The ground-state spin of Mn₉Fe₆ as a 15-site fragment of the triangular lattice

Sites 1, 4…8, 12, 14, 15 are Mn²⁺ (s = 5/2); sites 2, 3, 9, 10, 11, 13 are Fe³⁺ (s = 5/2). H = Σ J Sᵢ·Sⱼ over 24 bonds (model values, cm⁻¹):
J = 20 on 2–3, 9–11, 10–13
J = 4 on 1–2, 2–6, 3–4, 3–7, 5–9, 6–9, 7–10, 8–10, 11–12, 11–14, 12–13, 13–15
J = 1 on 1–5, 1–6, 4–7, 4–8, 5–6, 7–8, 12–14, 12–15, 14–15
Without diagonalizing, which total spin from 1/2 to 75/2 has the least energy E(S)? M is the total Sᶻ.

Bounds are rounded outwards (lower ones down, upper ones up). Differences and the percentage come from the printed bounds.

Lieb–Mattis fails on the loop 1–2–6–1, with its 3 antiferromagnetic bonds. A best collinear state turns 2, 4, 5, 7, 8, 11, 13 down and frustrates 1–6, 4–7, 4–8, 6–9, 7–8, 12–14, 12–15, 14–15, for an energy −731.25 + 2×68.75 = −593.75 and |M| = 5/2. A matrix-product state certifies E(1/2) ≤ −729.87. Any sector with a lower bound above that is out.

Split H − 22.5M into solvable pieces, whose minima add up to a lower bound. S(A) sums the spins on the sites A, and a ⊗ b → c gives the sizes of two spins and of their sum. M′ is a piece's own M:
  1.5 S₁·S₂ − 4.5M′ is least at 5/2 ⊗ 5/2 → 2: 1.5×(−5.75) − 4.5×2 = −17.625; likewise S₃·S₄, S₅·S₉, S₈·S₁₀, S₁₁·S₁₄ and S₁₃·S₁₅
  S₁·S₅ − 6.75M′ is least at 5/2 ⊗ 5/2 → 5: 6.25 − 6.75×5 = −27.5; likewise S₄·S₈ and S₁₄·S₁₅
  17 S₂·S₃ − 6.75M′ is least at 5/2 ⊗ 5/2 → 0: 17×(−8.75) − 6.75×0 = −148.75; likewise S₉·S₁₁ and S₁₀·S₁₃
  1.5 S₂·S(1,6) − 6.75M′ is least at 5/2 ⊗ 5 → 7/2: 1.5×(−11.5) − 6.75×(7/2) = −40.875; likewise S₃·S(4,7), S₉·S(5,6), S₁₀·S(7,8), S₁₁·S(12,14) and S₁₃·S(12,15)
  1.5 S₂·S(3,6) is least at 5/2 ⊗ 5 → 5/2: 1.5×(−15) = −22.5; likewise S₃·S(2,7), S₉·S(6,11), S₁₀·S(7,13), S₁₁·S(9,12) and S₁₃·S(10,12)
  0.5 S(1,2,6)² − 4.5M′ is least at spin 7/2: 0.5×15.75 − 4.5×(7/2) = −7.875; likewise S(3,4,7)², S(5,6,9)², S(7,8,10)², S(11,12,14)² and S(12,13,15)²
Bonds in several pieces get their full J: 2×1.5 + 1 = 4 on 1–2, 2–6; 17 + 2×1.5 = 20 on 2–3 (and bonds equivalent by symmetry). The pieces' fields total 2×6.75 + 2×4.5 = 22.5 on every site. Subtract the squares' s(s+1) terms, 78.75. The sum is −6×17.625 − 3×27.5 − 3×148.75 − 6×40.875 − 6×22.5 − 6×7.875 − 78.75 = −1140.75, so at M = S, E(S) ≥ −1140.75 + 22.5S. That reaches −729.87 at S ≈ 18.26, and excludes S ≥ 37/2.

A moment bound minimizes ⟨H⟩ requiring only ⟨O†O⟩ ≥ 0 for spin polynomials O of a given degree (at degree 3, scalars and vectors on connected sites), and that S² acts as S(S+1) in the moments used. Optimality adds two facts about a sector's lowest state: ⟨[H, Sᵢ·Sⱼ×Sₖ]⟩ = 0, and ⟨[O, [H, O]]⟩ ≥ 0 for O = Σ c Sᵢ·Sⱼ. Certified bounds on E(S) (costs are for S = 1/2), with a dash where one wasn't run:
S | multiplets | degree 1 (21 moments, <0.1 s) ≥ | degree 2 (987, 2 s) ≥ | + optimality (987, 3 s) ≥ | + degree 3 (2969, 16 s) ≥ | trial ≤
1/2 | 6.1×10⁸ | −875.88 | −734.38 | −733.96 | −731.37 | −729.87
3/2 | 1.2×10⁹ | −874.91 | −733.53 | −733.11 | −730.56 | −728.67
5/2 | 1.7×10⁹ | −873.28 | −732.07 | −731.67 | −729.12 | –
7/2 | 2.1×10⁹ | −870.99 | −730.02 | −729.62 | – | –
9/2 | 2.3×10⁹ | −868.03 | −727.37 | – | – | –
11/2 | 2.5×10⁹ | −864.39 | −724.12 | – | – | –
13/2 | 2.5×10⁹ | −860.06 | −720.23 | – | – | –
15/2 | 2.5×10⁹ | −855.03 | −715.65 | – | – | –
17/2 | 2.3×10⁹ | −849.27 | −710.34 | – | – | –
19/2 | 2.1×10⁹ | −842.75 | −704.30 | – | – | –
21/2 | 1.8×10⁹ | −835.45 | −697.52 | – | – | –
23/2 | 1.5×10⁹ | −827.33 | −689.98 | – | – | –
25/2 | 1.3×10⁹ | −818.34 | −681.63 | – | – | –
27/2 | 1.0×10⁹ | −808.43 | −672.41 | – | – | –
29/2 | 7.7×10⁸ | −797.55 | −662.24 | – | – | –
31/2 | 5.8×10⁸ | −785.59 | −650.97 | – | – | –
33/2 | 4.2×10⁸ | −772.47 | −638.39 | – | – | –
35/2 | 2.9×10⁸ | −758.07 | −624.32 | – | – | –
The spins not listed are already excluded.

Degree 1 removes none; degree 2 removes S = 9/2 to 35/2; optimality removes S = 7/2; degree 3 removes S = 5/2. E(1/2) is enclosed to 1.5 cm⁻¹ (0.21% of 729.87). The bounds don't decide between S = 1/2 and 3/2. The trial energy for S = 3/2 is 1.2 cm⁻¹ above that for 1/2, and E(3/2) is enclosed to 1.89. The collinear 5/2 is ruled out.

Uncertified, symmetrized ⟨Sᵢ·Sⱼ⟩ at S = 1/2 in the last relaxation (trial state in brackets), for one bond of each symmetry class: −5.70 (−5.71) on 1–2, −4.32 (−3.89) on 1–5, 2.88 (3.03) on 1–6, −7.84 (−7.84) on 2–3, −5.35 (−5.38) on 2–6.